Densest packings on the ruby lattice that avoid given separations

The infinite ruby lattice has sites (−1,−1), (2,−1), (1,1), (3,1), (−1,2), (1,3), repeated with periods (5,0) and (0,5), with metric R² = x² + xy + y². Each site has an occupation n = 0 or 1. Pairs fall into symmetry classes, and no two particles may form a pair of an excluded class.

class | R² | example | pairs per site
1 | 3 | (2,−1) to (1,1) | 1
2 | 4 | (1,1) to (3,1) | 1
3 | 7 | (4,−1) to (1,1) | 1
4 | 9 | (−2,1) to (1,1) | 1
5 | 12 | (−1,−1) to (1,1) | 1/2
6 | 13 | (1,1) to (4,2) | 2
7 | 19 | (1,−2) to (3,1) | 2
8 | 25 | (−4,1) to (1,1) | 2

Bound the greatest density θ of this hard-core gas, over all configurations, when the excluded classes are {1, 2, 3, 4, 5}, {1, 2, 3, 4, 5, 6}, {1, 2, 3, 4, 5, 6, 7} or {1, 2, 3, 4, 5, 6, 7, 8}.

An inequality that holds in every state of a small cluster can be averaged over all the cluster's symmetry images. That makes it a linear constraint on θ = ⟨n⟩ in any configuration, periodic or not. Below, a, b, c, … are the values on a cluster's sites, in order, and brackets give the classes of their pairs.

Excluding {1, 2, 3, 4, 5}.
On the pair a (2,−1), b (1,1) [excluded], ⟨(1−a)(1−b)⟩ = 1 − 2θ ≥ 0. Hence θ ≤ 1/2.
On the equilateral triangle a (1,1), b (3,1), c (1,3) [all pairs excluded], only one particle fits, so 1 − 3θ ≥ 0. Hence θ ≤ 1/3.
On the regular hexagon a (1,−2), b (−1,−1), c (2,−1), d (−2,1), e (1,1), f (−1,2) [all pairs excluded], only one particle fits, so 1 − 6θ ≥ 0. Hence θ ≤ 1/6.
With particles only where x ≡ 3 mod 5 (6-site cell), θ = 1/6 is attained.

Excluding {1, 2, 3, 4, 5, 6}. The bound θ ≤ 1/6 still holds.
With the same packing, θ = 1/6 is attained.

Excluding {1, 2, 3, 4, 5, 6, 7}. The bound θ ≤ 1/6 still holds.
With the same packing, θ = 1/6 is attained.

Excluding {1, 2, 3, 4, 5, 6, 7, 8}.
On a (4,−3), b (1,−2), c (6,−2), d (−1,−1), e (2,−1), f (4,−1), g (−2,1), k (1,1), l (3,1), m (6,1), o (−1,2), p (4,2), r (1,3), s (−3,4), t (−1,4), u (2,4), v (4,4), w (−2,6), β (1,6), add these lines, whose means follow the arrows:
  −(a + p + s + u) − 3(f + t) − 4(b + d + g) − 5(e + l + o + r) − 6k → −48θ
  3(dl + dr) + bt + fg − (am + cu + cv + em + oβ + pw + sβ + vw) → 0, in a further class 10, with R² = 28
Over 152 allowed states the least sum is −6, so 1 − 8θ ≥ 0. Hence θ ≤ 1/8.
With particles only at (−1,−3), (−7,1), (1,1), (4,4), (−4,6), (−1,9), with periods (10,−10), (5,15) (48-site cell), θ = 1/8 is attained.

excluded classes | sites in the largest cluster that the bound uses | upper bound | packing's density | gap relative to that density
{1, 2, 3, 4, 5} | 6 | 1/6 | 1/6 | 0
{1, 2, 3, 4, 5, 6} | 6 | 1/6 | 1/6 | 0
{1, 2, 3, 4, 5, 6, 7} | 6 | 1/6 | 1/6 | 0
{1, 2, 3, 4, 5, 6, 7, 8} | 19 | 1/8 | 1/8 | 0